The hyperfine ground state of a donor with 19 nuclei

A spin 1/2, S₁, has H = Σ A S₁·I (model values, MHz) with 1 × ³¹P (I = 1/2, A = 24), 6 × ²⁹Si (I = 1/2, A = 20) and 12 × ²⁹Si (I = 1/2, A = 4). Bound the lowest energy E₀.

Bounds are rounded outwards (lower ones down, upper ones up), term by term in the sums for δ. Errors come from the printed bounds.

E₀ is at least the sum of the minima of H's parts, and for spins a ≤ b a dot product lies between −a(b+1) and ab. Nucleus by nucleus, E₀ ≥ −24×(1/2)×(1/2 + 1) − 6×20×(1/2)×(1/2 + 1) − 12×4×(1/2)×(1/2 + 1) = −144.

Call the groups' total spins S₂ to S₄. A star of bonds has no sign problem, so by Perron–Frobenius the ground state has each at its largest size, K = 1/2 for S₂, 6×1/2 = 3 for S₃ and 12×1/2 = 6 for S₄. Lieb–Mattis gives its total spin, S = |1/2 + 3 + 6 − 1/2| = 9. The collinear state gives E₀ ≤ −(1/2)×(24×1/2 + 20×3 + 4×6) = −48, and group by group E₀ ≥ −24×(1/2)×(1/2 + 1) − 20×(1/2)×(3 + 1) − 4×(1/2)×(6 + 1) = −72.

Slice the couplings into nested layers, each with one coupling to a sum of spins S(…):
  4 S₁·S₂ ≥ −4×(1/2)×(1/2 + 1) = −3
  16 S₁·S(2,3) ≥ −16×(1/2)×(7/2 + 1) = −36
  4 S₁·S(2,3,4) ≥ −4×(1/2)×(19/2 + 1) = −21
So E₀ ≥ −60.

For spin 1/2 and A > 0 the ground state has every group up and the central spin down, mixed with single flip-flops. Its energy is −ΣAK/2 − δ, where the secular equation reads δ = Σ A²K/(2ΣAK + 2δ − A). Here 2ΣAK = 192 and A²K = 24²×1/2 = 288, 20²×3 = 1200, 4²×6 = 96. The right side falls with δ, so upper and lower bounds alternate, starting from half the largest A:
  δ ≤ 12 gives δ ≥ 288/192 + 1200/196 + 96/212 ≥ 1.5 + 6.122 + 0.452 = 8.074
  δ ≥ 8.074 gives δ ≤ 288/184.148 + 1200/188.148 + 96/204.148 ≤ 1.564 + 6.378 + 0.471 = 8.413
  δ ≤ 8.413 gives δ ≥ 288/184.826 + 1200/188.826 + 96/204.826 ≥ 1.5582 + 6.355 + 0.4686 = 8.3818
  δ ≥ 8.3818 gives δ ≤ 288/184.7636 + 1200/188.7636 + 96/204.7636 ≤ 1.5588 + 6.3572 + 0.4689 = 8.3849
So E₀ ≥ −(192/4 + 8.3849) = −56.3849, and E₀ ≤ −56.3818.

From above, couple spins of sizes a and b to c (a ⊗ b → c), step by step. In a coupled state Sᵢ acts as gᵢS(X) (projection theorem), with g = 1 at first. Joining X to Y adds the energy G times the product S(X)·S(Y), where G = Σ A gᵢgⱼ over the bonds between them:
  Align S(2,3) to 7/2: g = 1/7 for spin 1/2 and 6/7 for spin 3.
  S₁ with S(2,3), 1/2 ⊗ 7/2 → 3: product (12 − 0.75 − 15.75)/2 = −2.25, G = 24×(1/7) + 20×(6/7) = 144/7, energy −324/7; g scales by (0.75 − 2.25)/12 = −1/8 and 9/8.
  S(1,2,3) with S₄, 3 ⊗ 6 → 9: product (90 − 12 − 42)/2 = 18, G = 4×(−1/8) = −0.5, energy −9.
So E₀ ≤ −324/7 − 9 = −387/7, with S = 9.

Diagonalizing 4 states certifies −56.3845 ≤ E₀ ≤ −56.3844 MHz. Measured from the upper end, and relative to the 8.3844 that it gains below the collinear state, the errors are 1045% for nuclei, 186% for groups, 43% for layers, <0.01% for δ's lower bound on E₀ and 13% for the coupled state. At total Sᶻ = 9, ⟨Sᶻ⟩ ≈ −0.418 for S₁, 0.484 for S₂, 2.938 for S₃ and 5.996 for S₄.